³¹P in the d5/2–s1/2–d3/2 shell model with pairing and quadrupole forces

³¹P is modelled as seven protons and eight neutrons outside an inert ¹⁶O core, in the finite basis of the orbits 0d5/2, 1s1/2 and 0d3/2 at ε = 0, 0.9 and 5.1 MeV. They interact only through isovector pairing of time-reversed states, with G = 0.5 MeV (so that a J = 0 pair in one orbit gains (j + ½)G), and the force −0.4 MeV·(r₁r₂/b²)² P₂(cos θ₁₂) between distinct nucleons, for oscillator orbitals of length b. Bound the ground-state energy E, the lowest of 44,133 levels.

Bounds are rounded outwards (lower ones down, upper ones up). Gaps come from the printed numbers, and each set of other percentages is rounded to sum to 100%, counting any unlisted rest.

Diagonal elements of the interaction V, in MeV:
d5/2–d5/2, J = 0…5: −2.62, −0.74, −0.11, 0.46, 0.56, −0.40
d5/2–s1/2, J = 2, 3: 0.16, −0.80 (T = 0) and −0.16, 0.80 (T = 1)
d5/2–d3/2, J = 1…4: −0.87, 0.30, 0.43, −0.40 (T = 0) and −0.70, −0.08, 0.80, −0.16 (T = 1)
s1/2–s1/2, J = 0, 1: −0.50, 0
s1/2–d3/2, J = 1, 2: −0.80, −0.16 (T = 0) and 0.80, 0.16 (T = 1)
d3/2–d3/2, J = 0…3: −1.98, −0.20, 0.59, −0.20
Between J = 0 pairs in d5/2, s1/2, d3/2, V ≈ [−2.62, −2.25, −1.57; −2.25, −0.50, −1.84; −1.57, −1.84, −1.98].

Average over all determinants of protons (d5/2)⁶ (s1/2)¹, neutrons (d5/2)⁶ (s1/2)². Pair counts times means of the unrounded V, isospin 0 then 1, are 21·(−0.160) + 45·0.124 for d5/2–d5/2, 9·(−0.400) + 27·0.400 for d5/2–s1/2 and 1.5·0 + 1.5·(−0.500) for s1/2–s1/2. With Σε = 2.7, this centroid, which E can't exceed, is about 11.37.

H is the sum over 105 pairs of V + (ε₁ + ε₂)/14, whose lowest eigenvalues, with their (J, T), are at least −5.336 (0, 1), −2.398 (1, 0), −1.759 (3, 0) and −1.635 (2, 1). So E ≥ 105·(−5.336) ≥ −560.28. By Sasaki's bound one pair state holds at most (15 − 1)/2 = 7 pairs, so filling the multiplets gives E ≥ 21·(−5.336) + 21·(−2.398) + 49·(−1.759) + 14·(−1.635) ≥ −271.50.

Minimizing ⟨H⟩ over two-body density matrices that obey necessary conditions gives a lower bound. Coupled to good angular momentum, the matrix has 63 entries, with ⟨T²⟩ ≥ 3/4. D, Q and G require ⟨O†O⟩ ≥ 0 for O = aa, a†a† and a†a, and T1 and T2 require ⟨O†O + OO†⟩ ≥ 0 for a†a†a† and a†a†a, in blocks labelled by the rank and isospin of O. Where a row's optimum clearly violates a block not yet imposed, one is named.
conditions | blocks, largest size | E ≥ | gap | violated eigenvalue | time
D | 10, 5 | −560.27 | 7402% | G(1, 0): −12 | 40 ms
DQ | 20, 5 | −169.93 | 2279% | G(1, 0): −3.5 | 80 ms
DG | 22, 8 | −20.82 | 322% | Q(1, 0): −0.23 | 0.1 s
DQG | 32, 8 | −9.81 | 178% | T2(1/2, 1/2): −0.20 | 0.2 s
+T1 | 45, 22 | −6.70 | 137% | T2(1/2, 1/2): −0.12 | 0.2 s
+T2 | 60, 66 | −1.79 | 73% | – | 1 s
From above, Hartree–Fock (0.4 s) gives 9.00 and diagonalization (44,133 states, 9.9 s) gives 3.75. So −1.79 ≤ E ≤ 3.75 MeV, with the lower bound from the +T2 row, whose own certificate isn't printed. Gaps to that upper bound are shares of 7.62 MeV, the trial state's gain below the centroid.

In the trial state, the DQG certificate's squares make up its gap of 13.56 MeV (G 56%, Q 44%). Of its 12 G blocks, these matter most. Listed, from unrounded values, are the lowest eigenvalue at the DQ optimum, the MeV lost if the block is dropped, its squares' value in the trial state, and the main transitions in its leading square.
block | eigenvalue | loss | value | transitions
(1, 0) | −3.50 | 12 | 1.97 | 76% d5/2→d5/2, 21% d3/2→d3/2
(1, 1) | −0.83 | 3.4 | 2.08 | 47% d3/2→d5/2, 21% d5/2→d5/2, 21% s1/2→s1/2
(2, 0) | −3.38 | 1.4 | 1.29 | 44% d3/2→d5/2, 13% s1/2→d3/2, 13% d3/2→s1/2
(3, 0) | −3.27 | 0.86 | 0.84 | 90% d3/2→d3/2, 6% d5/2→d5/2
(5, 0) | −1.90 | 0.20 | 0.40 | 100% d5/2→d5/2
(4, 0) | −2.48 | 0.17 | 0.45 | 82% d3/2→d5/2, 17% d5/2→d3/2
(2, 1) | −0.81 | 0.13 | 0.39 | 34% s1/2→d5/2, 33% d3/2→s1/2, 25% d3/2→d5/2
(0, 1) | 1.00 | 0.011 | 0.07 | 64% d3/2→d3/2, 31% s1/2→s1/2, 5% d5/2→d5/2

The orbits' occupations (uncertified), and the number of pairs in the fullest J = 0 isotriplet, with I the total spin:
optimum | d5/2 | s1/2 | d3/2 | pairs | ⟨I²⟩
DQ | 8.74 | 2.00 | 4.26 | 36.59 | −308.3
DQG | 8.70 | 2.27 | 4.03 | 4.38 | 0.0
+T1 | 8.88 | 2.69 | 3.43 | 4.43 | 0.0
+T2 | 9.46 | 2.69 | 2.85 | 3.54 | 1.3
Hartree–Fock | 9.59 | 2.50 | 2.91 | 2.15 | 19.7
diagonalization | 9.50 | 2.42 | 3.08 | 2.97 | 3.8

With ⟨H⟩ ≤ 3.75 added, the last rung proves that the lowest state has, on average, 7.02 to 11.67 nucleons in d5/2, 0.47 to 3.93 in s1/2 and 0.55 to 5.37 in d3/2. So d5/2 holds at least 0.33 fewer than the 12 of simple filling.